Order of two Bloch levels at k = (1, 0, 0) in a base-centred orthorhombic lattice with space group Cmcm

A particle in the infinite continuum has H = −∇² + V, with

V = −0.2 C₁ − 0.5 C₂ − 0.2 C₃
C₁ = cos x cos y
C₂ = cos x sin y sin z
C₃ = cos 2x

The coordinates are the phases bᵢ·r of the conventional cell's reciprocal basis, so ∇² = ∂x² + 1.5∂y² + 0.5∂z², with energies in units of ħ²b₁²/2m. Reciprocal vectors G = (h, j, l) have integer entries with h + j even, and |G|² = h² + 1.5j² + 0.5l².

At Bloch vector k = (1, 0, 0), sector A is even under (x, y, z) → (x, −y, z + π) and (x, y, −z + π), and odd under (−x, y, z). Sector B is even under (−x, y, z), (x, −y, z + π) and (−x, y, −z + π). Bound their lowest levels, E_A and E_B, and Δ = E_B − E_A.

Bounds and percentage ranges are rounded outwards (lower limits down, upper ones up). Percentages, and bounds on Δ for this V, come from the printed numbers.

Term by term V ≥ −(0.2×1 + 0.5×1 + 0.2×1) = −0.9, and subdividing the cell proves V ≥ v = −0.739.

Sector A has symmetrized waves of kinetic energy 1, 3, 5.5, …, of which 13 are needed.

function | kinetic energy t | mean square
f₁ = sin x | 1 | 1/2
f₂ = sin x cos 2z | 3 | 1/4
f₃ = sin 2x cos y | 5.5 | 1/4
f₄ = sin 2x sin y sin z | 6 | 1/8
f₅ = sin x cos 2y | 7 | 1/4
f₆ = sin x sin 2y sin z | 7.5 | 1/8
f₇ = sin 3x | 9 | 1/2
f₈ = sin x cos 2y cos 2z | 9 | 1/8
f₉ = sin 3x cos 2z | 11 | 1/4
f₁₀ = sin 3x cos 2y | 15 | 1/4
f₁₁ = sin 3x sin 2y sin z | 15.5 | 1/8
f₁₂ = sin 3x cos 2y cos 2z | 17 | 1/8
f₁₃ = sin 4x sin y sin z | 18 | 1/8

C₁f₁ = (1/2) f₃
C₂f₁ = (1/2) f₄
C₃f₁ = −(1/2) f₁ + (1/2) f₇
Vf₁ = 0.1 f₁ − 0.1 f₃ − 0.25 f₄ − 0.1 f₇
C₁f₄ = (1/4) f₆ + (1/4) f₁₁
C₂f₄ = (1/8) f₁ − (1/8) f₂ − (1/8) f₅ + (1/8) f₇ + (1/8) f₈ − (1/8) f₉ − (1/8) f₁₀ + (1/8) f₁₂
C₃f₄ = (1/2) f₁₃
Vf₄ = −0.0625 f₁ + 0.0625 f₂ + 0.0625 f₅ − 0.05 f₆ − 0.0625 f₇ − 0.0625 f₈ + 0.0625 f₉ + 0.0625 f₁₀ − 0.05 f₁₁ − 0.0625 f₁₂ − 0.1 f₁₃

So f₁ has energy θ = 1 + 0.1 = 1.1, and squared couplings (after normalization) w₃ = 0.1²/2 = 0.005, w₄ = 0.25²/4 = 0.015625 and w₇ = 0.1² = 0.01. Orthogonal to f₁ and f₄, H ≥ t + v ≥ 3 − 0.739 = 2.261. So E = 1.0939 is a lower bound if the Schur complement of H − E on f₁ and f₄ is nonnegative. Each other function lowers that by at most the product of its couplings over t + v − E, which leaves 1/2 × [[a, b], [b, c]], with
a = 0.0061 − 0.005/3.6671 − 0.01/7.1671 ≥ 0.00334
c = 1.226525 − (1/512)/1.1671 − (1/512)/5.1671 − 0.000625/5.6671 − (5/1024)/7.1671 − (1/512)/9.1671 − (1/512)/13.1671 − 0.000625/13.6671 − (1/1024)/15.1671 − 0.0025/16.1671 ≥ 1.22305
|b| = |−0.0625 − 0.00625/7.1671| ≤ 0.06338
As a > 0 and ac ≥ b², E_A ≥ 1.0939. From above, f₁ + u f₄ has energy (1.1 − 0.125 u + 1.5 u²)/(1 + 0.25 u²), and u = 0.051 gives E_A ≤ 1.0969.

Sector B starts at t = 1, 1.5, 2, …, of which ten are needed.

function | t | mean square
g₁ = cos x | 1 | 1/2
g₂ = cos y | 1.5 | 1/2
g₃ = sin y sin z | 2 | 1/4
g₄ = cos x cos 2z | 3 | 1/4
g₅ = cos 2x cos y | 5.5 | 1/4
g₆ = cos 2x sin y sin z | 6 | 1/8
g₇ = cos x cos 2y | 7 | 1/4
g₈ = cos x sin 2y sin z | 7.5 | 1/8
g₉ = cos 3x | 9 | 1/2
g₁₀ = cos x cos 2y cos 2z | 9 | 1/8

C₁g₁ = (1/2) g₂ + (1/2) g₅
C₂g₁ = (1/2) g₃ + (1/2) g₆
C₃g₁ = (1/2) g₁ + (1/2) g₉
Vg₁ = −0.1 g₁ − 0.1 g₂ − 0.25 g₃ − 0.1 g₅ − 0.25 g₆ − 0.1 g₉
C₁g₃ = (1/2) g₈
C₂g₃ = (1/4) g₁ − (1/4) g₄ − (1/4) g₇ + (1/4) g₁₀
C₃g₃ = g₆
Vg₃ = −0.125 g₁ + 0.125 g₄ − 0.2 g₆ + 0.125 g₇ − 0.1 g₈ − 0.125 g₁₀

Here θ = 1 − 0.1 = 0.9, and w₂ = 0.1² = 0.01, w₃ = 0.25²/2 = 0.03125, w₅ = 0.1²/2 = 0.005, w₆ = 0.25²/4 = 0.015625 and w₉ = 0.1² = 0.01. Keeping g₁ and g₃, with E = 0.701 below 1.5 − 0.739:
a = 0.199 − 0.01/0.06 − 0.005/4.06 − 0.015625/4.56 − 0.01/7.56 ≥ 0.0263
c = 0.6495 − 0.0078125/1.56 − 0.01/4.56 − 0.0078125/5.56 − 0.0025/6.06 − (1/256)/7.56 ≥ 0.6399
|b| = |−0.125 − 0.0125/4.56| ≤ 0.1278
As a > 0 and ac ≥ b², E_B ≥ 0.701. From above, g₁ + u g₃ has energy (0.9 − 0.25 u + u²)/(1 + 0.5 u²), and u = 0.22 gives E_B ≤ 0.873.

So far −0.3959 ≤ Δ ≤ −0.2209, which already puts B lower. Now let P project on a sector's n functions of least kinetic energy, listed above or not. Ritz's upper bound ignores the rest. Schur's lower bound keeps the couplings to them, but lowers V to −0.739 among them. Aronszajn's lowers W = V + 0.739 ≥ 0 to WP(PWP)⁻¹PW, and also bounds the second level, which Temple's inequality needs.

sector | n | Ritz (upper) | Schur | Aronszajn | Temple | (upper − best lower)/splitting | time
A | 1 | 1.1000 | 1.0934 | 1.0935 | 1.0736 | 2.7% | 5 ms
A | 3 | 1.0989 | 1.0936 | 1.0937 | 1.0858 | 2.1% | 5 ms
A | 7 | 1.0957 | 1.0941 | 1.0941 | 1.0902 | 0.65% | 5 ms
A | 16 | 1.0942976 | 1.0942951 | 1.0942952 | 1.0942791 | 0.00098% | 6 ms
B | 1 | 0.90 | 0.69 | 0.71 | no bound | 78% | 4 ms
B | 3 | 0.8572 | 0.8485 | 0.8488 | 0.7957 | 3.4% | 4 ms
B | 8 | 0.8511 | 0.8494 | 0.8494 | 0.8328 | 0.69% | 5 ms
B | 18 | 0.8495898 | 0.8495864 | 0.8495864 | 0.8495113 | 0.0014% | 6 ms

Hence −0.2447112 ≤ Δ ≤ −0.2447054, and B is lower. Among all the levels at this k (uncertified), E_A is band 2 and E_B is band 1.

First-order perturbation theory gives Δ = −0.2. Second order gives 1.1 − 0.005/4.5 − 0.015625/5 − 0.01/8 ≈ 1.094514 for A, which is provably too high, by 0.088% to 0.090% of |Δ|. For B it gives 0.9 − 0.01/0.5 − 0.03125/1 − 0.005/4.5 − 0.015625/5 − 0.01/8 ≈ 0.843264, which is provably too low, by about 2.6% of |Δ|.

By Hellmann–Feynman, ⟨C⟩ is a level's slope in that term's amplitude. The means in the converged states are uncertified, and the last column is proved.

term | mean in f₁ | in state A | in g₁ | in state B | Δ without the term
C₁ | 0 | 0.01 | 0 | 0.17 | [−0.229, −0.228]
C₂ | 0 | 0.01 | 0 | 0.12 | [−0.217, −0.216]
C₃ | −1/2 | −0.49 | 1/2 | 0.50 | [−0.0483, −0.0482]